The two lowest ⁴Pᵉ levels of Ar¹⁵⁺, by Lehmann's method

Ar¹⁵⁺ has three electrons around a clamped point nucleus of charge Z = 18. In the continuum, H = Σᵢ(pᵢ²/2 − 18/rᵢ) + Σᵢ<ⱼ 1/rᵢⱼ hartree. The sector ⁴Pᵉ has spin 3/2, L = 1 and even parity, with multiplets at E₁ ≤ E₂ ≤ …. Enclose E₁ and E₂.

Bounds and ranges are rounded outwards (lower ends down, upper ends up), with c and η rounded up. Gaps and the last table's ranges come from the printed numbers.

For a large nuclear charge Z, first-order perturbation theory gives:
order as Z → ∞ | configuration | energy | at Z = 18
1 | 1s2p² | −(3/4)Z² + 0.6155Z | −231.92
2 | 1s2p3p | −(49/72)Z² + 0.4264Z | −212.82
3 | 1s2p4p | −(21/32)Z² + 0.3413Z | −206.48

Lehmann's method needs a proved count of the ⁴Pᵉ levels below some ρ. Bazley's inequality 1/r₁₂ ≥ P(P r₁₂ P)⁻¹P gives solvable Hamiltonians below H, where P projects on pairs from a set of hydrogenic and compact Slater-type orbitals. All omitted orbitals of each l are lowered to the first of them (marked ≥) and feel no repulsion, so the lowest state that uses one is infinitely degenerate, and caps every bound.
orbitals | states | cap (core + omitted orbitals) | E₁ ≥ | E₂ ≥ | E₃ ≥
no repulsion | – | – | −243 | −220.5 | −212.625
1s, 2p–4p | 6 | ³P° + ≥5p at −205.469 | −233.398 | −213.944 | −207.437
1s, 2p–5p + 5 compact | 103 | ³P° + ≥6p at −203.057 | −232.369 | −213.203 | −206.778
1s, 2p–5p, 3d + 25 compact | 2632 | ³P° + ≥6p at −203.019 | −232.256 | −213.072 | −206.666
1s, 2p–8p, 3d–4d + 25 compact | 4029 | ³P° + ≥9p at −200.519 | −232.256 | −213.072 | −206.663

From above, 450 Gaussians exp(−Σ aᵢⱼ rᵢ·rⱼ) times one component of u × v, with u and v linear in the rᵢ, projected on ⁴Pᵉ, give E₁ ≤ −232.236291 and E₂ ≤ −213.05983. E₁ and E₂ are at least 19 apart; E₂ and E₃ are at least 6.3 apart. So exactly two levels lie below ρ = −206.663.

If (H − x)(H − ρ)/(H + c) is negative on a j-dimensional trial space, with H + c > 0, at least j levels lie between x and ρ. For normalized Ritz vectors ψᵢ with values Uᵢ, the inverse is needed only on Rᵢ = (H − Uᵢ)ψᵢ, and only from above (Goerisch). Split H into kinetic and potential energy, T + V. In this sector H ≥ −232.256, so a dilation gives 0.75T + V ≥ −232.256/0.75. Hence H + c ≥ 0.25(T + 40) for c = 320 ≥ 0.25 × 40 + 232.256/0.75. Heat kernels then give a matrix η ≥ ⟨Rᵢ,(T + 40)⁻¹Rⱼ⟩. As (ρ + c)/0.25 ≤ 454, level i loses about 454ηᵢᵢ/(ρ − Uᵢ) while that is well below the spacings. Otherwise a higher vector's loss can drag down the levels beneath it. The proved bounds solve the whole 2×2 problem, in ball arithmetic.
10 Gaussians (1.0 s):
  U₁ = −231.293, ‖R₁‖² = 14300, η₁₁ = 0.715, proved E₁ ≥ −262.9
  U₂ = −211.727, ‖R₂‖² = 14700, η₂₂ = 1.08, proved E₂ ≥ −242.6
30 Gaussians (3.5 s):
  U₁ = −232.205, ‖R₁‖² = 5080, loss ≈ 454 × 0.0290/25.5 = 0.52, proved E₁ ≥ −232.718
  U₂ = −212.997, ‖R₂‖² = 5550, loss ≈ 454 × 0.0453/6.33 = 3.2, proved E₂ ≥ −216.14
80 Gaussians (9.4 s):
  U₁ = −232.2353, ‖R₁‖² = 1290, loss ≈ 454 × 0.00103/25.6 = 0.018, proved E₁ ≥ −232.2535
  U₂ = −213.058, ‖R₂‖² = 1420, loss ≈ 454 × 0.00165/6.40 = 0.12, proved E₂ ≥ −213.175
200 Gaussians (39 s):
  U₁ = −232.236271, ‖R₁‖² = 280, loss ≈ 454 × 3.16×10⁻⁵/25.6 = 5.6×10⁻⁴, proved E₁ ≥ −232.236831
  U₂ = −213.05980, ‖R₂‖² = 308, loss ≈ 454 × 5.37×10⁻⁵/6.40 = 0.0038, proved E₂ ≥ −213.06361
450 Gaussians (150 s):
  U₁ = −232.236291, ‖R₁‖² = 90.3, loss ≈ 454 × 9.43×10⁻⁶/25.6 = 1.7×10⁻⁴, proved E₁ ≥ −232.236459
  U₂ = −213.05983, ‖R₂‖² = 97.3, loss ≈ 454 × 1.84×10⁻⁵/6.40 = 0.0013, proved E₂ ≥ −213.06114

Lower bounds with 450 Gaussians, and gaps relative to binding energies of about 33.7 and 14.5:
method | E₁ | E₂
comparison Hamiltonian | −232.256 (0.058%) | −213.072 (0.084%)
Lehmann without the weight 1/(H + c) | −235.77 (10%) | −228.3 (105%)
one vector, ρ = the next comparison level | −232.236501 (0.00062%) | −213.06114 (0.0090%)
one vector, ρ = the bound just proved for the level above | −232.236501 (0.00062%) | −213.06114 (0.0090%)
both vectors together | −232.236459 (0.00050%) | −213.06114 (0.0090%)
For E₁, moving ρ from −213.072 to −206.663 by including the higher vector narrows the gap by a factor of 1.3.

A core with L = 0 and even parity can't couple with a free electron to Pᵉ. The ⁴Pᵉ continuum starts at the lowest ³P° level of Ar¹⁶⁺, which a separate calculation puts in [−198.51101, −198.51084]. The best enclosures follow, with each binding energy also written as 128/ν². The last two columns are the trial states', and uncertified.
i | Eᵢ | Eᵢ − E₁ | binding | ν | ⟨Σrᵢ⟩ | repulsion
1 | [−232.236459, −232.236291] | 0 | [33.72528, 33.72562] | [1.9481617, 1.9481716] | 0.677 | 10.44
2 | [−213.06114, −213.05983] | [19.1751, 19.1767] | [14.5488, 14.5503] | [2.96598, 2.96614] | 1.14 | 7.202